A random-field ferromagnet on the square lattice, repeating every 24 sites

The infinite square lattice consists of the integer points (x, y), with metric R² = x² + y². Spins σ = ±1 have H = −Σ J σσ′ − Σ η σ, with bonds on the pairs at R² = 1. The couplings have periods (6,0) and (0,4). Counting x from 0 along each row, the rows y = 0 to 3 of a cell are abcdef, ghijkl, mnopqr, stuvwx. Two letters name a bond, which may cross into the next cell. Unless listed, J = 1 and η = 0.

Sample 1: η = −1 on i; η = 1 on h, o; η = −2 on b, c; η = 3 on m; η = −4 on n, p; η = 4 on e, j.
Sample 2: η = 1 on d, m, u; η = −2 on j, o; η = 2 on n, t; η = −3 on a; η = 3 on h; η = −4 on c, e.
Sample 3: η = −1 on c; η = 1 on m, u; η = −2 on i, k; η = 2 on b, s; η = −3 on g, o, v; η = 3 on t; η = −4 on e, f, l, n, q; η = 4 on a, j, w.
Sample 4: η = 1 on c, h, n; η = −2 on j, r, s; η = 2 on o, x; η = −3 on g, i, l, p, v; η = 3 on e; η = 4 on t.

Bound each sample's ground-state energy per cell, E₀, over all configurations of the infinite lattice.

Per cell, E = −S + 2W, where S is the sum of the strengths |J| and |η|, and W is that sum over the broken (positive) terms. A path of bonds between opposite fields, written [a…b], must break a bond or an end's field. If such paths are weighted so that those through each term add to at most its strength, their total weight is at most W. Those tried here repeat no letter and have at most 6 terms.

Sample 1 has S = 74. Its shortest candidates have 3 terms ([bh], [hi], [hn], [ij], [io], [jp], [mn], [no], [op]), and the best weights give W ≥ 5. Breaking jp, mn, h, i, o in every cell (a single letter is a field) would pay for these, but gives [cij] no break. Allowing up to 4, 5, 6 terms (16, 75, 122 candidates) gives 6, 11, 12.
The certificate puts weight 1 on [bh], [ij], [jp], [mn], [no], [cdj], [bafe], [ekqp], [ewvp], [mstn], [mghn], [cuvde]. So E₀ ≥ −74 + 2·12 = −50.
Setting σ = −1 only on b, c, h, i, n, o, p, t, u, v breaks ab, cd, dv, gh, ij, jp, mn, pq, st, vw, h, o, so W = 12 and E₀ = −50. The shortest paths proved 42% of W. A ground state can break terms with spare strength only at zero density, and here these are ag, as, bc, bt, ci, fl, fx, gl, hi, io, jk, kl, lr, mr, op, ou, qr, qw, rx, sx, tu, wx, j, p.

Sample 2 has S = 73. Its shortest candidates have 3 terms ([cd], [cu], [de], [dj], [no], [ou]), and the best weights give W ≥ 3. Breaking no, d, u in every cell would pay for these, but gives [agm] no break. Allowing up to 4, 5, 6 terms (22, 72, 206 candidates) gives 9, 9, 10.
The certificate puts weight 1 on [cu], [cd], [no], [agh], [ast], [abh], [cbt], [hij], [ntuo], [ewqrm]. So E₀ ≥ −73 + 2·10 = −53.
Setting σ = −1 on the whole cell breaks d, h, m, n, t, u, so W = 10 and E₀ = −53. The shortest paths proved 30% of W.

Sample 3 has S = 103. Its shortest candidates have 3 terms ([af], [ag], [bc], [cu], [ew], [gm], [ij], [jk], [mn], [nt], [ou], [qw], [uv], [vw]), and the best weights give W ≥ 11. Breaking af, ag, bc, ew, ij, jk, nt, qw, vw, m, u in every cell would pay for these, but gives [bhn] no break. Allowing up to 4, 5 terms (59, 193 candidates) gives 17, 18.
The certificate puts weight 1 on [ag], [af], [bc], [ew], [gm], [ij], [jk], [nt], [qw], [uv], [vw], [bhi], [edj], [fxw], [jpv], [nms], [out], [qrxs]. So E₀ ≥ −103 + 2·18 = −67.
Setting σ = +1 only on a, b, j, s, t breaks af, ag, bc, bh, dj, ij, jk, jp, ms, nt, sx, tu, m, u, w, so W = 18 and E₀ = −67. The shortest paths proved 61% of W.

Sample 4 has S = 83. Its shortest candidates have 3 terms ([ci], [gh], [hi], [io], [op], [rx], [st], [sx]), and the best weights give W ≥ 7. Breaking ci, io, op, rx, st, sx, h in every cell would pay for these, but gives [cuv] no break. Allowing up to 4, 5 terms (36, 144 candidates) gives 12, 14.
The certificate puts weight 1 on [ci], [hi], [io], [op], [rx], [st], [sx], [ekl], [ewv], [edv], [ghn], [tuv], [gmnt], [gabt]. So E₀ ≥ −83 + 2·14 = −55.
Setting σ = −1 on the whole cell breaks c, e, h, n, o, t, x, so W = 14 and E₀ = −55. The shortest paths proved 50% of W.

All this took 0.2 s, with the cell's paths already listed.